Testing eight moments of four fermion modes

The c are fermion operators, and n = c†c. Does any state have these means?
  (a) ⟨n₁⟩ = 0.45, ⟨n₂⟩ = 0.7, ⟨n₃⟩ = 0.15, ⟨n₁n₂⟩ = 0.2, ⟨n₃n₄⟩ = 0.05, ⟨c†₃c₄⟩ = −0.25, ⟨n₁c†₃c₄⟩ = −0.1, ⟨n₂c†₃c₄⟩ = −0.05
  (b) ⟨n₁⟩ = 0.7, ⟨n₂⟩ = 0.5, ⟨n₃⟩ = 0.3, ⟨n₁n₂⟩ = 0.3, ⟨n₃n₄⟩ = 0.2, ⟨c†₃c₄⟩ = 0, ⟨n₁c†₃c₄⟩ = −0.2, ⟨n₂c†₃c₄⟩ = 0
  (c) ⟨n₁⟩ = 0.52, ⟨n₂⟩ = 0.48, ⟨n₃⟩ = 0.68, ⟨n₁n₂⟩ = 0.16, ⟨n₃n₄⟩ = 0.16, ⟨c†₃c₄⟩ = 0.16, ⟨n₁c†₃c₄⟩ = 0, ⟨n₂c†₃c₄⟩ = 0.16
  (d) ⟨n₁⟩ = 0.24, ⟨n₂⟩ = 0.44, ⟨n₃⟩ = 0.56, ⟨n₁n₂⟩ = 0.04, ⟨n₃n₄⟩ = 0.36, ⟨c†₃c₄⟩ = −0.04, ⟨n₁c†₃c₄⟩ = 0.08, ⟨n₂c†₃c₄⟩ = −0.12

(a) For A = x₁ + x₂·n₁ + x₃·n₂ + x₄·c†₄c₃ with real x, every state has ⟨A†A⟩ = xᵀMx ≥ 0 (the G condition). Here Mᵢⱼ is the real part of ⟨Oᵢ†Oⱼ⟩, for the operators O in A. The given means are real, so the adjoint of each operator has the same mean:
  M₁₁ = 1; M₁₂ = ⟨n₁⟩; M₁₃ = ⟨n₂⟩; M₁₄ = ⟨c†₃c₄⟩
  M₂₂ = ⟨n₁⟩; M₂₃ = ⟨n₁n₂⟩; M₂₄ = ⟨n₁c†₃c₄⟩
  M₃₃ = ⟨n₂⟩; M₃₄ = ⟨n₂c†₃c₄⟩
  M₄₄ = ⟨n₃⟩ − ⟨n₃n₄⟩
With the given numbers, M = [[1, 0.45, 0.7, −0.25], [0.45, 0.45, 0.2, −0.1], [0.7, 0.2, 0.7, −0.05], [−0.25, −0.1, −0.05, 0.1]]. No principal 2 × 2 minor is negative. Completing squares,
  20xᵀMx = (1/2)(−5x₁ − 2x₂ − x₃ + 2x₄)² + (1/7)(4x₁ + 7x₂ + 3x₃)² + (1/1022)(73x₁ + 137x₃)² − (449/73)x₃².

The squared forms are independent, so a negative coefficient makes xᵀMx negative for some x, and no state has these means. For example, A = 1 − n₂ + 2c†₄c₃ demands 1 − ⟨n₂⟩ + 4⟨n₃⟩ + 4⟨c†₃c₄⟩ − 4⟨n₃n₄⟩ − 4⟨n₂c†₃c₄⟩ ≥ 0, but 1 − 0.7 + 4·0.15 + 4·(−0.25) − 4·0.05 − 4·(−0.05) = −0.1.

(b) With the given numbers, M = [[1, 0.7, 0.5, 0], [0.7, 0.7, 0.3, −0.2], [0.5, 0.3, 0.5, 0], [0, −0.2, 0, 0.1]]. Completing squares,
  10xᵀMx = (−2x₂ + x₄)² + (1/3)(7x₁ + 3x₂ + 3x₃)² + 2(−x₁ + x₃)² − (25/3)x₁².

No state has these means: A = 1 − n₁ − 2c†₄c₃ demands 1 − ⟨n₁⟩ + 4⟨n₃⟩ − 4⟨c†₃c₄⟩ − 4⟨n₃n₄⟩ + 4⟨n₁c†₃c₄⟩ ≥ 0, but 1 − 0.7 + 4·0.3 − 4·0.2 + 4·(−0.2) = −0.1.

(c) With the given numbers, M = [[1, 0.52, 0.48, 0.16], [0.52, 0.52, 0.16, 0], [0.48, 0.16, 0.48, 0.16], [0.16, 0, 0.16, 0.52]]. Completing squares,
  25xᵀMx = (1/13)(13x₁ + 13x₂ + 4x₃)² + (4/3)(3x₁ + 2x₃ + x₄)² + (1/105)(4x₃ + 35x₄)² + (2404/455)x₃².

No square has a negative coefficient, which proves nothing by itself. But the means are those of 2|1100⟩ + 3|1010⟩ + 2|0110⟩ + 2|0101⟩ + 2|0011⟩ (created in the order of the modes), of squared norm 25.

(d) With the given numbers, M = [[1, 0.24, 0.44, −0.04], [0.24, 0.24, 0.04, 0.08], [0.44, 0.04, 0.44, −0.12], [−0.04, 0.08, −0.12, 0.2]]. Completing squares,
  25xᵀMx = (1/5)(−x₁ + 2x₂ − 3x₃ + 5x₄)² + (1/130)(32x₁ + 26x₂ + 11x₃)² + (20/143)(11x₁ + 5x₃)² + (105/22)x₃².

The means pass, and are those of |1100⟩ − 2|1010⟩ − |1001⟩ − |0110⟩ + 3|0101⟩ + 3|0011⟩, of squared norm 25.